Casimir inequalities for the spin-(½, 2, ½) Heisenberg three-leg ladder

Each cell n ∈ ℤ has spins aₙ, bₙ and cₙ of lengths ½, 2 and ½ (ħ = 1), and

H = Σₙ [4 (aₙ·aₙ₊₁ + bₙ·bₙ₊₁ + cₙ·cₙ₊₁) + 3 (aₙ·bₙ + bₙ·cₙ)].

Bound the ground-state energy per cell, e, in exact rationals by adding angular momenta.

Bounds and percentage ranges are rounded outwards (lower ends down, upper ends up). The gap and percentages come from the printed bounds.

Averaged over n, let x = ⟨aₙ·aₙ₊₁ + cₙ·cₙ₊₁⟩/2, y = ⟨bₙ·bₙ₊₁⟩ and z = ⟨aₙ·bₙ + bₙ·cₙ⟩/2, so that e = 8x + 4y + 6z. A block here is two groups of spins, with one coupling inside each and one between them. The pairs in a group of total length A add up to [A(A + 1) − Σs(s + 1)]/2, and groups of lengths A ≥ B have a scalar product in [−B(A + 1), AB]. A block's lowest level, averaged over its images under the lattice's symmetries, is a linear inequality on the means, and a linear program combines these.

Single bonds give x ≥ −3/4, y ≥ −6 and z ≥ −3/2, so e ≥ −6 − 24 − 9 = −39.

Blocks of three spins:
- a₂·(a₁ + a₃) ≥ −½×(1 + 1), so x ≥ −1/2 (the last optimum had −3/4).
- a₁·(b₁ + a₂) ≥ −½×(5/2 + 1), so x + z ≥ −7/4 (was −9/4).
- b₂·(b₁ + b₃) ≥ −2×(4 + 1), so y ≥ −5 (was −6).
Then e = 2x + 6(x + z) + 4y ≥ −1 − 21/2 − 20 = −63/2 = −31.5. An optimal point is x = −1/2, y = −5, z = −5/4.

Blocks of four spins:
- a₂·(a₁ + b₂ + a₃) ≥ −½×(3 + 1), so 2x + z ≥ −2 (was −9/4).
- b₂·(b₁ + a₂ + b₃) ≥ −2×(9/2 + 1), so 2y + z ≥ −11 (was −45/4).
Then e = 4(2x + z) + 2(2y + z) ≥ −8 − 22 = −30. An optimal point is x = −1/2, y = −5, z = −1. Such blocks of five or six gain nothing in x, y and z alone.

All two-group blocks of up to six among seven consecutive spins (ordered a₁, b₁, c₁, a₂, …), with 10 unknowns, stay at −30.

From above, take products of blocks in which two groups at full length are coupled to their least total spin. The projection theorem gives the moments, and a bond between blocks has their product. Periods of 1, 2 and 3 cells were searched.
- Single spins, repeated every two cells: point a₁, c₁, b₂ up and b₁, a₂, c₂ down. Then x = −1/4, y = −4 and z = −1, so e ≤ −24.
- Pairs: nothing lower was found.
- Up to five spins: nothing lower was found.

Numerically, weighted clusters of 9 spins certify e ≥ −29.161 (0.4 s for the best cluster tried), and a matrix-product state of bond dimension 32 certifies e ≤ −27.902 (3 s). The gap between the rational bounds −30 and −24 is 6.00, about 22% of |e| ≈ 27.902. By the numerical bounds, the rational lower bound's own error is 13 to 35% of that gap.

The matrix-product state has x = −0.3443, y = −4.5599 and z = −1.1515 (uncertified). Its excess over −30, which includes its own error, is the sum of each inequality's slack times its multiplier:

inequality | slack | multiplier | product
2x + z ≥ −2 | 0.1599 | 4 | 0.6396
2y + z ≥ −11 | 0.7287 | 2 | 1.4574

These products, from the rounded means, add up to 2.0970.

With coupling J on the z bonds, e = 8x + 4y + 2Jz. Other blocks then matter too:
- b₂·(b₁ + a₂ + c₂ + b₃) ≥ −2×(5 + 1), so y + z ≥ −6.

J | optimal x, y, z | e ≥
0 to 4 | −1/2, −5, −1 | −24 − 2J
4 to 16 | −1/4, −9/2, −3/2 | −20 − 3J